Elementary eigenfunctions of Li²⁺ beside an antiproton at E = −1/8

An electron in ℝ³ has H = −½Δ − 3/r_A + 1/r_B in atomic units, with A and B fixed R apart. In ξ = (r_A+r_B)/R and η = (r_B−r_A)/R, some eigenfunctions are an exponential times a polynomial. At which distances does that happen for axial angular momentum 1 and energy −1/8? Which levels are these, and what bounds follow at other R?

Bounds are rounded outwards (lower ones down, upper ones up). Slacks come from the printed bounds.

Put p = (1/4)R and ψ = (x+iy)f(ξ)g(η), with AB along z. Then 2r_Ar_B(H + 1/8) acts on fg as X + Y, where
X = −(ξ²−1)∂² − 4ξ∂ + p²(ξ²−1) − 8pξ and Y = −(1−η²)∂² + 4η∂ + p²(1−η²) − 16pη,
the last coefficients being R times the charges' sum 2 and difference 4. A solution needs Xf = αf and Yg = −αg. With s = ξ − 1, X acts as follows on the powers of s that multiply e^(−ps):
1 → −4p − 4ps,
s → −4 − 4s − 2ps²,
s² → −12s + (4p − 10)s².
So it keeps polynomials of degree 2. In w = −η − 1, −Y has the same form, and keeps those of degree 6:
1 → −12p − 12pw,
w → −4 + (−8p − 4)w − 10pw²,
w² → −12w + (−4p − 10)w² − 8pw³,
w³ → −24w² − 18w³ − 6pw⁴,
w⁴ → −40w³ + (4p − 28)w⁴ − 4pw⁵,
w⁵ → −60w⁴ + (8p − 40)w⁵ − 2pw⁶,
w⁶ → −84w⁵ + (12p − 54)w⁶.

The leading minors of α minus the first tridiagonal matrix are
α + 4p,
α² + 4pα + 4α,
α³ + 14α² − 16p²α + 40α − 96p².
The leading minors of α minus the second tridiagonal matrix begin
α + 12p,
α² + 20pα + 4α + 96p²,
α³ + 24pα² + 14α² + 176p²α + 96pα + 40α + 384p³ − 480p²,
α⁴ + 24pα³ + 32α³ + 176p²α² + 336pα² + 292α² + 384p³α − 1152p²α + 960pα + 720α − 11520p³ − 8640p².
Eliminating α, the two determinants share a root, for p ≠ 0, exactly when 32768p¹² − 2289664p¹⁰ + 49333760p⁸ − 351602016p⁶ + 416285028p⁴ + 385713900p² − 105249375 = 0. That has 5 positive roots. The zeros of f on ξ > 1 and of g on |η| < 1 then say which level it is, by Sturm's theorem, and it is named after its united-atom limit.

p ≈ 0.4769, R₀ in [1.9075, 1.9076], α ≈ −4.26: f ≈ (ξ+0.29)(ξ−6.31)e^(−pξ) has one node and g ≈ (η+21.31)(η+14.08)(η+9.08)(η+5.41)(η+2.74)(η−0.46)e^(pη) has one node, so this is 4dπ.
p ≈ 1.500, R₀ in [6.0019, 6.002], α ≈ −12.23: f ≈ (ξ+0.72)(ξ+0.03)e^(−pξ) has no node and g ≈ (η+6.52)(η+4.24)(η+2.68)(η+1.60)(η−0.31)(η−0.80)e^(pη) has 2 nodes, so this is 4fπ.
p ≈ 3.348, R₀ in [13.393, 13.394], α ≈ 10.16: f ≈ (ξ−1.22)(ξ−1.79)e^(−pξ) has 2 nodes and g ≈ (η+3.51)(η+2.52)(η+1.85)(η+1.40)(η+1.12)(η−0.83)e^(pη) has one node, so this is 5dπ.
p ≈ 4.553, R₀ in [18.213, 18.214], α ≈ −5.86: f ≈ (ξ+0.82)(ξ−1.27)e^(−pξ) has one node and g ≈ (η+2.53)(η+1.83)(η+1.38)(η+1.11)(η−0.66)(η−0.91)e^(pη) has 2 nodes, so this is 5fπ.
p ≈ 6.016, R₀ in [24.065, 24.066], α ≈ −28.60: f ≈ (ξ+0.90)(ξ+0.64)e^(−pξ) has no node and g ≈ (η+1.87)(η+1.39)(η+1.11)(η−0.52)(η−0.79)(η−0.94)e^(pη) has 3 nodes, so this is 5gπ.

By the virial theorem the product RE falls along a level as R grows. So (−1/8)R₀/R is a lower bound at every R < R₀, and an upper bound at every R > R₀. Here it is beside enclosures from long Laguerre and Legendre series with proved tails, the slack being its distance from their nearer end:
level | R | bound | enclosure | slack/(−E)
4dπ | 1.8 | E ≥ −0.1325 | [−0.1247, −0.1246] | 6.3%
4dπ | 2 | E ≤ −0.1192 | [−0.1254, −0.1253] | 4.9%
4fπ | 5.5 | E ≥ −0.1365 | [−0.1226, −0.1225] | 11%
4fπ | 6.5 | E ≤ −0.1154 | [−0.1281, −0.1280] | 9.8%
5dπ | 13 | E ≥ −0.1288 | [−0.1240, −0.1239] | 3.9%
5dπ | 14 | E ≤ −0.1195 | [−0.1266, −0.1265] | 5.5%
5fπ | 17 | E ≥ −0.1340 | [−0.1218, −0.1217] | 10%
5fπ | 20 | E ≤ −0.1138 | [−0.1293, −0.1292] | 12%
5gπ | 23 | E ≥ −0.1308 | [−0.1221, −0.1220] | 7.1%
5gπ | 25 | E ≤ −0.1203 | [−0.1274, −0.1273] | 5.5%